Sharing the kinetic energy among the terms of the potential ln r + 0.5r^(3/2) + r⁴

In the continuum in three dimensions, H = −∇² + V(r) (ħ = 1, mass ½), with V(r) = ln r + 0.5r^(3/2) + r⁴. Bound the lowest level E for ℓ = 0, ℓ = 4 and ℓ = 6 by splitting H into three one-term problems. Errors, in brackets, are relative to the kinetic energy.

Bounds are rounded outwards (lower ones down, upper ones up), and the scaled levels ε are rounded down. Errors come from the printed numbers.

Give each term a share x of T = −∇². The lowest level of a sum is at least the sum of the lowest levels, which by scaling are [ε − ½ ln(1/x)] for ln r, 0.5^(4/7) x^(3/7) ε for 0.5r^(3/2) and x^(2/3) ε for r⁴. Each ε is the level for coefficients of unit size. It depends on λ, where the centrifugal term is (λ² − ¼)/r². Validated node counts bound ε from below. The best shares make ⟨T⟩ equal in the pieces' own ground states. Next, λ²/r² can have its own shares y, so that a piece's kinetic part is proportional to x(−d²/dr² − 1/(4r²)) + yλ²/r², and its own λ is λ√(y/x). The best y make the pieces agree on ⟨1/r²⟩ too. Moments are uncertified, as is a piece's slack, which is its energy in the true state minus its lowest level. Errors are measured from the middle of the true level's interval.

For ℓ = 0, λ = 0.5, and the true level has 3.96510 < E < 3.96511, ⟨T⟩ ≈ 2.84 and ⟨1/r²⟩ ≈ 3.67. With ε = 1.04433, 2.70809 and 3.79967, equal shares give 0.4950 + 1.1381 + 1.8267, or E ≥ 3.45 (18%), and ⟨T⟩ ≈ 1.50, 1.46 and 3.65. Shares 0.177, 0.105 and 0.718 give 0.1785 + 0.6937 + 3.0467, or E ≥ 3.918 (1.7%), with ⟨T⟩ ≈ 2.82, 2.83 and 2.83, and ⟨1/r²⟩ ≈ 4.59, 3.91 and 3.41. With both kinds of share:
term | x | y | own λ | ε | level | ⟨1/r²⟩ | share of slack
ln r | 0.13 | 0.269 | 0.71924 | 1.20855 | 0.1884 | 3.70 | 71%
0.5r^(3/2) | 0.099 | 0.117 | 0.54356 | 2.77782 | 0.6938 | 3.71 | 10%
r⁴ | 0.771 | 0.614 | 0.44620 | 3.63598 | 3.0572 | 3.70 | 19%
This sums to E ≥ 3.939 (0.92%), so y removes 45% of the error. The radial function exp(−½(r/b)²) has ⟨H⟩ ≈ 1.5/b² + 0.018245 + ln b + 0.639229b^(3/2) + 3.75b⁴. At b = 0.724 that is 2.8616 − 0.3047 + 0.3938 + 1.0304, so E ≤ 3.982 (0.59%). The radial function exp(−½(r/b)^2.2) has ⟨H⟩ ≈ 1.75163/b² − 0.0451542 + ln b + 0.573169b^(3/2) + 2.67513b⁴. At b = 0.786 that is 2.83529 − 0.28595 + 0.39941 + 1.02102, so E ≤ 3.9698 (0.17%).

For ℓ = 4, λ = 4.5, and the true level has 20.61214 < E < 20.61215, ⟨T⟩ ≈ 13.3 and ⟨1/r²⟩ ≈ 0.520. With ε = 2.49711, 8.45069 and 19.3012, equal shares give 1.95 + 3.55 + 9.28, or E ≥ 14.7 (44%), and ⟨T⟩ ≈ 1.50, 4.57 and 18.6. Shares 0.0377, 0.0515 and 0.9108 give 0.8581 + 1.5951 + 18.1356, or E ≥ 20.588 (0.18%), with ⟨T⟩ ≈ 13.3, 13.3 and 13.3, and ⟨1/r²⟩ ≈ 0.565, 0.542 and 0.517. With both kinds of share:
term | x | y | own λ | ε | level | ⟨1/r²⟩
ln r | 0.016 | 0.0433 | 7.4028 | 2.93987 | 0.87229 | 0.520
0.5r^(3/2) | 0.036 | 0.0559 | 5.6075 | 9.9058 | 1.60378 | 0.520
r⁴ | 0.948 | 0.9008 | 4.3865 | 18.7908 | 18.13361 | 0.520
This sums to E ≥ 20.6096 (0.019%), so y removes 89% of the error. The radial function r⁴ exp(−½(r/b)^2.4) has ⟨H⟩ ≈ 8.680035/b² + 0.587245 + ln b + 1.26248b^(3/2) + 14.14372b⁴. At b = 0.809 that is 13.26247 + 0.37529 + 0.91864 + 6.05840, so E ≤ 20.6148 (0.020%).

For ℓ = 6, λ = 6.5, and the true level has 30.42150 < E < 30.42151, ⟨T⟩ ≈ 19.7 and ⟨1/r²⟩ ≈ 0.394. With ε = 2.82191, 11.0528 and 28.8151, equal shares give 2.27 + 4.64 + 13.85, or E ≥ 20.7 (49%), and ⟨T⟩ ≈ 1.50, 5.97 and 27.7. Shares 0.0254, 0.0414 and 0.9332 give 0.9854 + 1.8999 + 27.5171, or E ≥ 30.402 (0.099%), with ⟨T⟩ ≈ 19.7, 19.7 and 19.7, and ⟨1/r²⟩ ≈ 0.420, 0.407 and 0.392. With both kinds of share:
term | x | y | own λ | ε | level | ⟨1/r²⟩
ln r | 0.01 | 0.0282 | 10.915 | 3.29961 | 0.99702 | 0.394
0.5r^(3/2) | 0.028 | 0.0442 | 8.1667 | 13.1444 | 1.91082 | 0.393
r⁴ | 0.962 | 0.9276 | 6.3827 | 28.232 | 27.51218 | 0.394
This sums to E ≥ 30.4200 (0.0076%), so y removes 92% of the error. The radial function r⁶ exp(−½(r/b)^2.4) has ⟨H⟩ ≈ 12.3996809/b² + 0.729356 + ln b + 1.542816b^(3/2) + 23.058887b⁴. At b = 0.794 that is 19.668421 + 0.498684 + 1.091553 + 9.164744, so E ≤ 30.4235 (0.010%).